Choosing operators to bound the splitting between two spin states: 6 electrons in 5 orbitals of triazene with its N1–N2–N3–H6 dihedral at 0°

Triazene (H₃N₃, SMILES NN=N, with its heavy atoms numbered from the left), with its N1–N2–N3–H6 dihedral at 0°. Bond lengths in Å: N1–N2 1.32; N2–N3 1.22. We keep 6 electrons in 5 atom-centred combinations of RHF/def2-SVP orbitals, and freeze the other 18. They are 1 = sp(N1→N2), 2 = sp(N2→N1), 3 = sp(N2), 4 = p(N2), 5 = p(N3).

Let a_p and b_p remove an up and a down electron from orbital p, and E_pq = a_p†a_q + b_p†b_q. Then H = Σ h_pq E_pq + ½ Σ (pq|rs) (E_pq E_rs − δ_qr E_ps) is defined by these rounded integrals, with h_pq = h_qp and (pq|rs) = (qp|rs) = (rs|pq). Any others are set to zero. That can drop small repulsion integrals. With that and the rounding, this H is only a model of the active space. Energies are in millihartree.
h11 = −2715, h22 = −3495, h33 = −3256, h44 = −3135, h55 = −2202, h12 = −608, h13 = −108, h23 = −145, h45 = −141
(11|11) = 938, (11|22) = 584, (11|33) = 400, (11|44) = 447, (11|55) = 279, (22|22) = 975, (22|33) = 665, (22|44) = 719, (22|55) = 365, (33|33) = 775, (33|44) = 641, (33|55) = 334, (44|44) = 719, (44|55) = 376, (55|55) = 688
(12|12) = 18, (13|13) = 9, (14|14) = 3, (15|15) = 3, (23|23) = 55, (24|24) = 64, (34|34) = 74, (35|35) = 2, (45|45) = 7
(11|12) = 26, (11|13) = −41, (11|23) = 32, (11|45) = −23, (22|12) = 22, (22|13) = 2, (22|23) = 38, (22|45) = −16, (33|12) = −11, (33|13) = 27, (33|23) = 18, (33|45) = −12, (44|12) = −5, (44|13) = 12, (44|23) = 13, (44|45) = −7, (55|12) = −5, (55|13) = 4, (55|23) = −21
(12|13) = −3, (12|23) = 7, (13|23) = −5, (14|15) = −2, (14|24) = −2, (14|34) = 2, (15|24) = 4, (15|34) = 2, (23|45) = −7, (24|25) = −4, (24|34) = 32, (24|35) = −5, (25|34) = −4, (34|35) = −6

Let E₁ be the lowest energy of this finite-basis H for 6 electrons with total spin 0 (sector 1), and E₂ that for 6 electrons with total spin 1 (sector 2), in the same orbitals. To bound E₂ − E₁ we need both energies from both sides. ⟨H⟩ is linear in the moments γ_pq = ⟨E_pq⟩ and Γ(pq|rs) = ⟨E_pq E_rs⟩ − δ_qr γ_ps, the spin-free one- and two-electron reduced density matrices (RDMs). As H is real, we can take the state to be real, with γ_pq = γ_qp and Γ(pq|rs) = Γ(rs|pq) = Γ(qp|sr). Minimizing ⟨H⟩ over all values of the moments that meet a chosen set of necessary conditions is a semidefinite program, and gives a lower bound (the variational 2-RDM method, or bootstrap).

Our operators are the excitations E_pq, the triplet excitations M_pq = √6 b_p†a_q, the singlet pairs S_pq = b_q a_p + b_p a_q, the triplet pairs T_pq = √6 a_q a_p, the hole pairs S† and T†, and c_p = √2 a_p and c†. The square roots only clear fractions. Averaging a state over all directions of its spin leaves γ and Γ unchanged, so we always do so, for trial states too. Then γ and Γ determine the averages of our operators' products. Normal ordering gives
⟨E_pq†E_rs⟩ = δ_pr γ_qs + Γ(qp|rs)
⟨S_pq†S_rs⟩ = Γ(pr|qs) + Γ(ps|qr)
⟨T_pq†T_rs⟩ = Γ(pr|qs) − Γ(ps|qr)
For holes, add 2δ_pq w_rs + 2δ_rs w_pq − δ_ps w_rq − δ_rq w_ps to each Γ(pq|rs), where w = δ − γ.

The N-representability conditions that we impose are:
- Sum rules, two for the number of electrons and one for the total spin: in sector 1, Σ γ_pp = 6, Σ_r Γ(pq|rr) = 5γ_pq and Σ_r Γ(pr|rq) = −γ_pq, and in sector 2, Σ γ_pp = 6, Σ_r Γ(pq|rr) = 5γ_pq and Σ Γ(pq|qp) = −10.
- Box bounds: 0 ≤ γ_pp ≤ 2, 0 ≤ Γ(pp|qq) ≤ 4, and any other γ is within ±1 and Γ within ±2.
- ⟨A†A⟩ ≥ 0 for each single operator A above.
- The square O†O has ⟨O†O⟩ ≥ 0 for every real combination O of the operators in a chosen basis, so that their moment matrix ⟨A†B⟩ is positive semidefinite. It has a block for each type of operator, and the constant 1 counts as type E. Complete blocks give the P (S, T), Q (S†, T†) and G (E, M) conditions.

This H is small enough to diagonalize, so we do that first. To make a trial state for each sector, we take the main kets of its exact lowest state, and optimize and round their amplitudes. Each trial state, which we don't normalize, gives an upper bound. In its kets, pq creates the singlet pair a_p†b_q† + a_q†b_p†, pp creates a_p†b_p†, and a lone p creates a_p†.
ψ₁ = 50|12 33 45⟩ + 44|11 33 45⟩ + 40|12 33 55⟩ + 40|22 33 45⟩ + 36|22 33 55⟩ + 33|11 33 55⟩ + 28|12 33 44⟩ + 27|11 33 44⟩ + 21|22 33 44⟩ − 3|11 44 55⟩ − 3|12 44 55⟩ − 3|22 44 55⟩ − 2|11 22 45⟩ + 2|15 24 33⟩ + |11 24 35⟩ + |15 22 34⟩
Its energy is U₁ ≈ −11912.968, and its correlation energy, counted from the determinant of its most occupied natural orbitals, is 49. The orbitals hold 1.03, 0.97, 2.00, 0.89 and 1.12 electrons, each rounded separately.

ψ₂ = 50|12 33 4 5⟩ + 43|11 33 4 5⟩ + 41|22 33 4 5⟩ − 2|11 22 4 5⟩ + 2|11 24 3 5⟩ + 2|24 33 1 5⟩ − |14 22 3 5⟩
Its energy is U₂ ≈ −11649.423, and its correlation energy, counted from the determinant of its most occupied natural orbitals, is 16.7. The orbitals hold 1.02, 0.98, 2.00, 1.00 and 1.00 electrons. We also solve each sector with complete blocks beforehand, and use those bounds and the exact energies to decide when to stop.

Each sector's gap is its U minus its lower bound, a gain is a rise of that bound, and the window on E₂ − E₁ is the sum of the two gaps. We use one basis for both sectors. We start from 73 operators, and add 6 by a quick search in sector 1 that, after each solve, takes the candidate with the highest estimated gain per operator. That gives this basis:
Block E: all but E23, E31, E33, E35, E43 and E53
Block M: all but M13, M23, M31, M33, M34, M35, M43 and M53
Block S: all but S13, S33, S34 and S35
Block S†: all but S13†, S23†, S34† and S35†
Block T: all but T13, T23, T34 and T35
Block T†: all but T13†, T23†, T34† and T35†
Block c: all but c3
Block c†: all but c3†
The bounds are then −11941.96 and −11840.3.

At each step we look for single operators or groups of up to three that would rule out either sector's minimizer, and shortlist them by cheap estimates that use the trial states. We try each candidate by solving both sectors again, and keep the one that narrows the window most per operator. Those that we show or work through are picked afterwards: the winner, the best for each sector alone, and a sample that favours the better ones. We give each with the lowest eigenvalue that its block would have at each sector's minimizer. It can gain only where that is negative. Choices are made before rounding, and ties or very near ties are broken arbitrarily. Gains, losses and computed bounds follow from the rounded gaps, so a very small gain or loss shows as zero. Moments, matrix entries, weights and other diagnostics are each rounded from unrounded values, so they can disagree in the last digits, or show as zero when small. Numbers are computed in floating point unless they are called proved. Proved bounds are rounded outwards, and their differences come from the printed numbers. By the minimizer we mean the optimal moments, taken near their analytic centre if they aren't unique.

The dual solution is a certificate: it writes ⟨H⟩ as the bound plus nonnegative terms, such as weighted squares. A term's slack is its value in ψ, so the slacks add up to the gap and show where the bound, or ψ, falls short. In a tight certificate, an operator's square can therefore have a large weight only if the operator nearly annihilates ψ. A certificate's split into squares isn't unique, so squares that we quote in different places can come from different splits.

Step 1. The gaps are 28.99 and 190.9. We try 28 candidates, and show 8.
The minimizer in sector 2 has Γ(14|43) = 0.45 (0.02 in ψ₂; coefficient 4 in ⟨H⟩, counting every term with this moment) and Γ(24|43) = −0.43 (−0.02 in ψ₂; coefficient 64 in ⟨H⟩). For A = E41, B = E43 and C = E42,
⟨A†A⟩ = γ11 + Γ(14|41) = 0.29
⟨A†B⟩ = γ13 + Γ(14|43) = 0.51, ⟨B†B⟩ = γ33 + Γ(34|43) = 0.38
⟨A†C⟩ = γ12 + Γ(14|42) = 0.30, ⟨B†C⟩ = γ23 + Γ(24|43) = −0.41, ⟨C†C⟩ = γ22 + Γ(24|42) = 0.31
So O = A − B − 0.9C has ⟨O†O⟩ = −1.4, against 0.91 in ψ₂.
add | eigenvalue in sector 1 | in sector 2 | gain in sector 1 | in sector 2
E23 | −0.17 | −1.7 | 14.81 | 21.7
E31 | −0.43 | −3.0 | 12.36 | 40.4
E43 | −0.052 | −0.61 | 2.92 | 28.9
M33 | 0 | −9.1 | 0.00 | 95.3
S33 | −0.037 | −0.035 | 2.74 | 2.0
S13† | −0.39 | −0.64 | 3.89 | 10.2
S23† | −0.24 | −0.72 | 8.46 | 11.7
S34†, S35† | −0.33 | −2.4 | 3.08 | 47.9
We keep M33, which flips the spin in sp(N2). The new certificate in sector 2 has M33 in the square of M22 + 0.93 M11 − 0.42 M33 − 0.11 M45 + …, with weight 66, and its cross terms with M33 supply all of the coefficient −12 of Γ(34|53) in ⟨H⟩.

Step 2. The gaps are 28.99 and 95.6. We try 24 candidates, and show 7.
The minimizer in sector 2 has Γ(13|32) = −0.46 (−0.99 in ψ₂; coefficient −10 in ⟨H⟩), γ11 = 1.03, γ12 = 0.91, γ22 = 1.05, Γ(13|31) = −0.90 and Γ(23|32) = −0.91. For O = E31 − E32,
⟨O†O⟩ = [γ11 + Γ(13|31)] + [γ22 + Γ(23|32)] − 2[γ12 + Γ(13|32)] = 0.13 + 0.14 − 0.90 = −0.63, against 0.003 in ψ₂.
add | eigenvalue 1 | eigenvalue 2 | gain 1 | gain 2
E23 | −0.17 | −0.21 | 14.81 | 10.8
E31 | −0.43 | −0.46 | 12.36 | 30.2
S34† | −0.12 | −0.67 | 1.88 | 18.4
S35† | −0.33 | −0.31 | 1.09 | 2.4
T13, T23 | −0.014 | 0.24 | 0.00 | 0.0
T34†, T35† | −0.48 | −0.36 | 3.11 | 1.1
c3† | −0.029 | 0.019 | 1.07 | 0.0
We keep E31, which moves an electron from sp(N1→N2) to sp(N2). Since E31 puts an electron into the nearly full sp(N2), it nearly annihilates ψ₂, and its square averages to only 0.0020 there. The new certificate in sector 2 has E31 in the square of E31 − 0.83 E32 − 0.28 E11 + 0.47 + …, with weight 66, and its cross terms with E31 supply −37 of the coefficient −82 of Γ(11|13) in ⟨H⟩.

Step 3. The gaps are 16.63 and 65.4. We try 23 candidates, and show 7.
The minimizer in sector 1 has Γ(15|53) = −0.26 (−0.01 in ψ₁; coefficient 0 in ⟨H⟩). For A = T35†, B = T15† and C = T25†,
⟨A†A⟩ = 6 − 3γ33 − 3γ55 + Γ(33|55) − Γ(35|53) = 0.01
⟨A†B⟩ = −3γ13 + Γ(13|55) − Γ(15|53) = 0.21, ⟨B†B⟩ = 6 − 3γ11 − 3γ55 + Γ(11|55) − Γ(15|51) = 1.26
⟨A†C⟩ = −3γ23 + Γ(23|55) − Γ(25|53) = −0.07, ⟨B†C⟩ = −3γ12 + Γ(12|55) − Γ(15|52) = −1.29, ⟨C†C⟩ = 6 − 3γ22 − 3γ55 + Γ(22|55) − Γ(25|52) = 1.35
So O = A − 0.7B − 0.6C has ⟨O†O⟩ = −0.18, against 0.024 in ψ₁.
add | eigenvalue 1 | eigenvalue 2 | gain 1 | gain 2
E23 | −0.10 | −0.38 | 4.68 | 26.1
M53 | −0.027 | −0.51 | 0.19 | 0.6
S35 | −0.050 | 0 | 1.26 | 0.0
S13† | −0.12 | −0.26 | 3.09 | 2.5
S23† | −0.20 | −0.65 | 5.87 | 12.7
T13, T23 | 0.0022 | −0.019 | 0.00 | 0.0
T35† | −0.12 | 0 | 3.58 | 0.0
We keep E23, which moves an electron from sp(N2) to sp(N2→N1). The operator E23 + E13 puts an electron into the bonding combination of sp(N2→N1) and sp(N1→N2), φ2 + φ1 (where φ_p is orbital p), which already holds 1.99 electrons. So its square averages to only 0.026 in ψ₂, against 1.0 for E23 alone. The new certificate in sector 2 has E23 in the square of E13 + 0.98 E23 + 0.34 E12 − 0.28 E55 + …, with weight 78.

Step 4. The gaps are 11.95 and 39.3. We try 22 candidates, and show 6.
The minimizer in sector 2 has Γ(14|43) = 0.33 (0.02 in ψ₂; coefficient 4 in ⟨H⟩) and Γ(24|43) = −0.32 (−0.02 in ψ₂; coefficient 64 in ⟨H⟩). For A = E41, B = E42 and C = E43,
⟨A†A⟩ = γ11 + Γ(14|41) = 0.33
⟨A†B⟩ = γ12 + Γ(14|42) = 0.31, ⟨B†B⟩ = γ22 + Γ(24|42) = 0.29
⟨A†C⟩ = γ13 + Γ(14|43) = 0.44, ⟨B†C⟩ = γ23 + Γ(24|43) = −0.27, ⟨C†C⟩ = γ33 + Γ(34|43) = 0.50
So O = A − 0.9B − 0.8C has ⟨O†O⟩ = −0.77, against 0.57 in ψ₂.
add | eigenvalue 1 | eigenvalue 2 | gain 1 | gain 2
E43 | −0.042 | −0.39 | 2.95 | 20.4
S13 | −0.042 | −0.23 | 0.00 | 0.2
S35 | −0.023 | −0.0071 | 0.62 | 0.0
S23† | −0.21 | −0.73 | 2.17 | 11.1
T23† | −0.080 | 0.011 | 0.25 | 0.0
T34†, T35† | −0.045 | −0.51 | 2.63 | 7.2
We keep E43, which moves an electron from sp(N2) to p(N2).

Step 5. The gaps are 9.00 and 18.92. We try 20 candidates, and show 8.
Sector 2. Terms with most slack, taking at most one from each block: the square of E24 + 0.99 E42 + 0.86 E14 − 0.84 E41 + … with weight 78 has 3.4; the square of M21 + 0.91 M32 + 0.73 M33 + 0.57 M11 + … with weight 5.8 has 3.3.
The minimizer in sector 2 has Γ(24|53) = 0.15 (0.00 in ψ₂; coefficient −10 in ⟨H⟩) and γ44 = 1.12 (1.00 in ψ₂). For A = S34†, B = S25† and C = S15†,
⟨A†A⟩ = 2 − γ33 − γ44 + Γ(33|44) + Γ(34|43) = 0
⟨A†B⟩ = Γ(23|54) + Γ(24|53) = 0.18, ⟨B†B⟩ = 2 − γ22 − γ55 + Γ(22|55) + Γ(25|52) = 0.45
⟨A†C⟩ = Γ(13|54) + Γ(14|53) = 0.02, ⟨B†C⟩ = −γ12 + Γ(12|55) + Γ(15|52) = −0.43, ⟨C†C⟩ = 2 − γ11 − γ55 + Γ(11|55) + Γ(15|51) = 0.41
So O = A − 0.7B − 0.6C has ⟨O†O⟩ = −0.27, against 0.011 in ψ₂.
add | eigenvalue 1 | eigenvalue 2 | gain 1 | gain 2
E35 | −0.24 | −0.53 | 1.61 | 6.45
M34 | −0.38 | −0.33 | 1.43 | 0.69
M43 | −0.035 | −0.027 | 0.04 | 0.00
S23† | −0.29 | −0.64 | 1.68 | 4.26
S34† | −0.044 | −0.14 | 0.73 | 2.00
T13, T23 | −0.14 | 0.056 | 0.00 | 0.00
T13† | −0.0057 | −0.011 | 0.04 | 0.15
T23† | −0.22 | −0.033 | 0.74 | 0.67
We keep E35, which moves an electron from p(N3) to sp(N2). Since E35 puts an electron into the nearly full sp(N2), it nearly annihilates ψ₂, and its square averages to only 0.0005 there. The new certificate in sector 2 has E35 in the square of E35 − 0.29 E34 − 0.19 E24 − 0.13 E42 + …, with weight 22, and its cross terms with E35 supply −5.6 of the coefficient −10 of Γ(24|35) in ⟨H⟩.

Step 6. The gaps are 7.39 and 12.47. We try 21 candidates, and show 10.
Sector 1. Terms with most slack: the square of E24 + 0.93 E42 + 0.85 E34 + 0.78 E14 + … with weight 48 has 2.0; the square of S33† + 0.32 S12† + 0.29 S22† + 0.17 S11† + … with weight 114 has 0.6.
The minimizer in sector 2 has Γ(14|34) = −0.088 (0.00 in ψ₂; coefficient 4 in ⟨H⟩), γ44 = 1.032 (1.000 in ψ₂), γ11 = 1.03, γ33 = 1.92, Γ(11|33) = 1.97, Γ(13|31) = −1.00 and Γ(44|44) = 0.09. For O = S13† + 0.9 S44†,
⟨O†O⟩ = [2 − γ11 − γ33 + Γ(11|33) + Γ(13|31)] + 0.81[4 − 4γ44 + 2Γ(44|44)] + 3.6Γ(14|34) = 0.02 + 0.04 − 0.32 = −0.26, against less than 0.001 in ψ₂.
add | eigenvalue 1 | eigenvalue 2 | gain 1 | gain 2
E53 | −0.026 | −0.027 | 0.52 | 0.81
M13 | −0.0063 | −0.0035 | 0.26 | 0.21
M35 | −0.026 | 0 | 0.24 | 0.00
S33 | −0.013 | −0.0028 | 0.79 | 0.07
S34 | 0 | −0.012 | 0.00 | 0.09
S13† | −0.064 | −0.20 | 1.31 | 1.29
S23† | −0.051 | −0.18 | 0.92 | 1.47
S34† | −0.015 | −0.028 | 0.45 | 0.82
T13† | −0.022 | −0.0077 | 0.13 | 0.16
T34† | −0.028 | 0.0037 | 0.96 | 0.00
We keep S13†, which puts a singlet pair into sp(N1→N2) and sp(N2).

Step 7. The gaps are 6.08 and 11.18. We try 21 candidates, and show 5.
The minimizer in sector 2 has Γ(12|33) = 1.86 (1.97 in ψ₂; coefficient −22 in ⟨H⟩) and Γ(22|33) = 1.88 (1.96 in ψ₂). For A = S13† and B = S23†,
⟨A†A⟩ = 2 − γ11 − γ33 + Γ(11|33) + Γ(13|31) = 0.019
⟨A†B⟩ = −γ12 + Γ(12|33) + Γ(13|32) = −0.043, ⟨B†B⟩ = 2 − γ22 − γ33 + Γ(22|33) + Γ(23|32) = 0.021
So O = A + B has ⟨O†O⟩ = −0.046, against 0.0001 in ψ₂.
add | eigenvalue 1 | eigenvalue 2 | gain 1 | gain 2
M34, M43, M53 | −0.035 | 0 | 0.44 | 0.00
S33 | −0.011 | −0.0030 | 0.82 | 0.12
S23† | −0.0093 | −0.034 | 0.26 | 2.15
S34† | −0.019 | −0.037 | 0.35 | 1.49
T13, T23 | −0.00075 | 0.033 | 0.01 | 0.00
We keep S23†, which puts a singlet pair into sp(N2→N1) and sp(N2). The new certificate in sector 2 has S23† in the square of S23† + 0.67 S13† + 0.49 S22† + 0.11 S33† + …, with weight 87, and its cross terms with S23† supply −208 of the coefficient −290 of γ23 in ⟨H⟩.

Step 8. The gaps are 5.82 and 9.03. We try 17 candidates, and show 6.
Sector 1. The off-diagonal moments that lower the minimizer's energy most, relative to ψ₁, are Γ(24|34) = −0.023 (0.000 in ψ₁; coefficient 64 in ⟨H⟩), Γ(23|23) = −0.039 (−0.014 in ψ₁; coefficient 55 in ⟨H⟩) and Γ(24|42) = −0.458 (−0.442 in ψ₁; coefficient 64 in ⟨H⟩).
The minimizer in sector 1 has Γ(23|54) = 0.026 (0.000 in ψ₁; coefficient −14 in ⟨H⟩) and Γ(33|44) = 1.758 (1.769 in ψ₁). For A = S34†, B = S15† and C = S25†,
⟨A†A⟩ = 2 − γ33 − γ44 + Γ(33|44) + Γ(34|43) = 0
⟨A†B⟩ = Γ(13|54) + Γ(14|53) = −0.005, ⟨B†B⟩ = 2 − γ11 − γ55 + Γ(11|55) + Γ(15|51) = 0.381
⟨A†C⟩ = Γ(23|54) + Γ(24|53) = 0.038, ⟨B†C⟩ = −γ12 + Γ(12|55) + Γ(15|52) = −0.434, ⟨C†C⟩ = 2 − γ22 − γ55 + Γ(22|55) + Γ(25|52) = 0.50
So O = A − 0.7B − 0.6C has ⟨O†O⟩ = −0.036, against 0.0054 in ψ₁.
add | eigenvalue 1 | eigenvalue 2 | gain 1 | gain 2
M13 | −0.011 | −0.0035 | 0.55 | 0.23
M31 | −0.024 | −0.018 | 0.41 | 0.38
M35 | −0.027 | 0 | 0.13 | 0.00
S33 | −0.0090 | −0.0037 | 0.84 | 0.08
S34† | −0.022 | −0.024 | 0.63 | 1.34
T23† | −0.0035 | −0.0011 | 0.12 | 0.03
We keep S34†, which puts a singlet pair into sp(N2) and p(N2).

Step 9. The gaps are 5.19 and 7.69. We try 18 candidates, and show 8.
The minimizer in sector 1 has γ23 = −0.008 (0.000 in ψ₁; coefficient −290 in ⟨H⟩) and Γ(12|21) = 0.578 (0.573 in ψ₁; coefficient 18 in ⟨H⟩). For A = T12† and B = T13†,
⟨A†A⟩ = 6 − 3γ11 − 3γ22 + Γ(11|22) − Γ(12|21) = 0
⟨A†B⟩ = −3γ23 + Γ(11|23) − Γ(12|31) = 0.0033, ⟨B†B⟩ = 6 − 3γ11 − 3γ33 + Γ(11|33) − Γ(13|31) = 0.012
So O = A − 0.2B has ⟨O†O⟩ = −0.00084, against 0.00095 in ψ₁.
add | eigenvalue 1 | eigenvalue 2 | gain 1 | gain 2
M13 | −0.0082 | −0.0038 | 0.66 | 0.27
M13, M23 | −0.012 | −0.0039 | 1.05 | 0.27
M13, M23, M31 | −0.015 | −0.0046 | 1.23 | 0.42
M23 | −0.0064 | −0.0036 | 0.49 | 0.27
S33 | −0.0083 | −0.0030 | 0.70 | 0.07
S34 | 0 | −0.0014 | 0.00 | 0.00
T13† | −0.00082 | −0.00047 | 0.09 | 0.01
T23† | −0.010 | −0.00042 | 0.33 | 0.00
We keep M13, which moves an electron from sp(N2) to sp(N1→N2) and flips its spin.

Step 10. The gaps are 4.53 and 7.42. We try 14 candidates, and show 7.
Sector 1. Slack in each block or other part of the certificate, leaving out any that rounds to zero: single operators 0.12, E 2.23, M 0.82, S 0.09, S† 1.13, T† 0.14.
The minimizer in sector 1 has Γ(25|34) = 0.031 (0.001 in ψ₁; coefficient −8 in ⟨H⟩). For A = T45† and B = T23†,
⟨A†A⟩ = 6 − 3γ44 − 3γ55 + Γ(44|55) − Γ(45|54) = 0
⟨A†B⟩ = Γ(24|35) − Γ(25|34) = −0.017, ⟨B†B⟩ = 6 − 3γ22 − 3γ33 + Γ(22|33) − Γ(23|32) = 0.010
So O = A + 0.7B has ⟨O†O⟩ = −0.019, against 0.0017 in ψ₁.
add | eigenvalue 1 | eigenvalue 2 | gain 1 | gain 2
E53 | −0.0049 | −0.0032 | 0.35 | 0.06
M23 | −0.0060 | −0.000065 | 0.39 | 0.00
M31 | −0.0061 | −0.0074 | 0.18 | 0.15
S34 | 0 | −0.00094 | 0.00 | 0.00
S35† | −0.0030 | −0.0058 | 0.16 | 0.08
T23† | −0.013 | −0.0014 | 0.26 | 0.01
T34†, T35† | −0.0048 | −0.0027 | 0.27 | 0.01
We keep E53, which moves an electron from sp(N2) to p(N3). The operator E53 + 0.9 E43 puts an electron into the bonding combination of p(N3) and p(N2), φ5 + 0.9φ4, which already holds 1.93 electrons. So its square averages to only 0.12 in ψ₁, against 0.88 for E53 alone.

With 10 operators added, the gaps are 4.18 and 7.36. We stop here, because little is left to gain in this way. Complete blocks would leave 3.01 and 6.95.

The sum-of-squares certificate for the conditions that we chose, rounded to rational numbers and verified in exact arithmetic, proves E₁ ≥ −11917.15. These are some of its main squares:
weight | operator | slack
399 | E11 + 0.43 E21 − 0.42 E12 − 0.99 + … | 0.39
302 | E22 − 0.43 E21 + 0.42 E12 − 0.59 + … | 0.36
170 | M22 − 0.43 M21 + 0.39 M12 + 0.33 M55 + … | 0.40
29 | M11 − 0.88 M12 + 0.44 M32 + 0.38 M55 + … | 0.16
The operator E11 − E12 takes an electron from the antibonding combination of sp(N1→N2) and sp(N2→N1), φ1 − φ2, which holds only 0.015 electrons. So its square averages to only 0.036 in ψ₁, against 1.5 for E11 alone.

The sum-of-squares certificate for the conditions that we chose, rounded to rational numbers and verified in exact arithmetic, proves E₂ ≥ −11656.79. These are some of its main squares:
weight | operator | slack
222 | E11 + 0.34 E32 + 0.32 E21 − 1.36 + … | 0.8
135 | S22† + 0.63 S12† + 0.33 S23† − 0.27 S11† + … | 0.1
82 | M22 + 0.91 M12 − 0.55 M21 + 0.27 M32 + … | 1.1
75 | S11† + 0.79 S12† + 0.13 S44† + 0.11 S23† + … | 0.2
The operator S22† + S12† puts an electron into the bonding combination of sp(N2→N1) and sp(N1→N2), φ2 + φ1, which already holds 1.99 electrons. So its square averages to only 0.017 in ψ₂, against 0.89 for S22† alone.

With the trial states, we have proved −11917.15 ≤ E₁ ≤ −11912.96 and −11656.79 ≤ E₂ ≤ −11649.42, and so 256.17 ≤ E₂ − E₁ ≤ 267.73. In particular, sector 1 is the lower. This holds for this rounded H, and is not a bound for the real molecule. Our earlier diagonalization gave E₂ − E₁ ≈ 263.72.